A donor with three different masses

The masses along x, y and z are 1, 1.25 and 4. In effective atomic units H = ½p_x² + 0.4p_y² + 0.125p_z² − 1/r. Enclose E, the second level with even parity under x → −x, odd parity under y → −y and even parity under z → −z, in the 3D continuum.

Bounds are rounded outwards (lower ones down, upper ones up), and each ε up to which W ≥ 0 is proved is rounded down. Gaps and percentages come from the printed numbers.

Lowering every inverse mass to 0.25 leaves a Coulomb level with n = 3, so E ≥ −1/(2·0.25·3²) ≥ −0.22223.

To prove E ≥ ε, show that H − ε has at most one negative eigenvalue. For a share t of the kinetic energy, write H − ε = [t(p² + λ²)/2 − 1/r] + W. The bracket is diagonal in the Sturmians, which are Coulomb functions with the common exponent λ and ⟨1/r⟩ = 1. Its entries are tλn − 1, with n = radial nodes + ℓ + 1, so only the first few are negative. W is a sum of squares ‖Xψ‖². Projecting each Xψ on a few Sturmians can only lower it, and leaves a finite matrix (Bazley–Fox).

Take t = 0.25, λ = 0.92 and ε = −0.10581, so that W = 0.375p_x² + 0.275p_y² + 0.00001. Drop the last term, which is positive. Let c₁ to c₈ be ψ's coefficients on (nℓ, abs(m)) = (2p, 1), (3p, 1), (4p, 1), (4f, 3), (4f, 1), (5p, 1), (5f, 3), (5f, 1). The bracket is nonnegative on all others, and on these it gives
  −0.54c₁² − 0.31c₂² − 0.08c₃² − 0.08c₄² − 0.08c₅² + 0.15c₆² + 0.15c₇² + 0.15c₈².
Projected on n ≤ 4, the term in p_x² adds
  0.13143(c₁ + (3/8)c₂ − (√10/10)c₃ − (3/2)c₄ + (√15/10)c₅ − (3√5/40)c₆ − (3√2/8)c₇ + (√30/40)c₈)²
  + 0.12938(c₂ − (√5/5)c₆ − √2 c₇ + (√30/15)c₈)².
The term in p_y² adds
  0.29717(c₁ + (33/74)c₂ − (8√10/185)c₃ + (18/37)c₄ + 0.37683c₅ − (6√5/185)c₆ + (9√2/74)c₇ + (9√30/370)c₈)²
  + 0.33847(c₂ + (7√10/55)c₃ − (1/33)c₄ − (√15/165)c₅ − (4√5/55)c₆ + (3√2/11)c₇ + (3√30/55)c₈)²
  + 0.28980(c₃ − (√10/42)c₄ − (√6/42)c₅ + (√2/2)c₆ − (2√5/21)c₇ − (2√3/21)c₈)²
  + 0.14457(c₄ + (√2/4)c₇)²
  + 0.14457(c₅ + (√2/4)c₈)²
  + 0.12650(c₆)²
  + 0.12650(c₇)²
  + 0.12650(c₈)².
The sum has the diagonal −0.111, 0.235, 0.283, 0.433, 0.128, 0.461, 0.663, 0.358. Eliminating c₈ down to c₁ gives the pivots 0.358, 0.661, 0.444, 0.112, 0.380, 0.186, −0.012, 0.926. With only one negative pivot, E ≥ −0.10581.

Now every square is projected on n ≤ N + 1 and ℓ ≤ max ℓ + 1. The upper bound is Rayleigh–Ritz's on n ≤ N, with its own λ, and both are checked in interval arithmetic.
N | max ℓ | functions | λ | t | lower | upper | gap/binding | seconds, given λ
3 | 2 | 2 | 0.9 | 0.24 | −0.106 | −0.0760 | 0.35 | 0.06
4 | 3 | 5 | 0.85 | 0.24 | −0.0932 | −0.0787 | 0.17 | 0.05
6 | 5 | 14 | 0.85 | 0.23 | −0.0860 | −0.0833 | 0.032 | 0.06
8 | 7 | 30 | 0.85 | 0.23 | −0.08499 | −0.08465 | 0.0040 | 0.06
11 | 10 | 70 | 1 | 0.16 | −0.084818 | −0.084789 | 3.4e-4 | 0.08
15 | 11 | 154 | 1.2 | 0.11 | −0.0848027 | −0.08480035 | 2.8e-5 | 0.1
21 | 13 | 336 | 1.5 | 0.075 | −0.08480124 | −0.084801033 | 2.4e-6 | 0.3
29 | 16 | 672 | 1.5 | 0.075 | −0.084801100 | −0.084801078 | 2.6e-7 | 1
The binding energy obeys 0.084801078 ≤ −E ≤ 0.084801100, and relative gaps use its lower end. The earlier lower bounds fall short of the best upper one by 162% (heaviest mass) and 25% (the worked projection).

At N = 15 and ε = −0.0848027, W = 0.445p_x² + 0.345p_y² + 0.07p_z² + 0.0056027. Without the term in p_x², the bound is −0.132; without p_y², the bound is −0.27; without p_z², the bound is −0.105.

Keeping only the lowest angular momenta, at N = 15 and the same λ, with t searched afresh:
max ℓ | its weight in ψ at N = 29 (uncertified) | lower | upper
1 | 0.8799 | −0.112 | −0.0761
3 | 0.1018 | −0.0898 | −0.0827
5 | 0.0163 | −0.08520 | −0.08448
7 | 0.0018 | −0.084835 | −0.084763
9 | 1.6e-4 | −0.0848055 | −0.0847971

At N = 15 and λ = 1.2, a small t leaves more Sturmians with tλn < 1, and a large t makes W ≥ 0 fail sooner:
t | 1/(tλ) | W ≥ 0 is proved up to ε = | lower
0.01 | 83.3 | −0.00720 | none found
0.03 | 27.8 | −0.02160 | none found
0.06 | 13.9 | −0.04320 | −0.0848036
0.11 | 7.58 | −0.07920 | −0.0848027
0.17 | 4.90 | −0.12240 | −0.1225

The best Ritz function's moments (uncertified) are ⟨1/r⟩ ≈ 0.170, ⟨x²⟩ ≈ 15.6, ⟨y²⟩ ≈ 42.5, ⟨z²⟩ ≈ 14.9, ⟨p_x²⟩ ≈ 0.0338, ⟨p_y²⟩ ≈ 0.120 and ⟨p_z²⟩ ≈ 0.159.

Other levels, bounded the same way:
sector | level | lower | upper | level − E ≥ | ≤
even in x, even in y, even in z | 1 | −0.812996 | −0.812908 | −0.728195 | −0.728106
even in x, even in y, odd in z | 1 | −0.279484 | −0.279479 | −0.194683 | −0.194677
even in x, odd in y, odd in z | 1 | −0.103149 | −0.103148 | −0.018348 | −0.018346
even in x, odd in y, even in z | 1 | −0.180998 | −0.180996 | −0.096197 | −0.096194

Varying the mass along z:
mass along z | binding at least | at most
1.2 | 0.065855 | 0.065858
2.8 | 0.078261 | 0.078263
4 | 0.084801 | 0.084802
5.6 | 0.092021 | 0.092023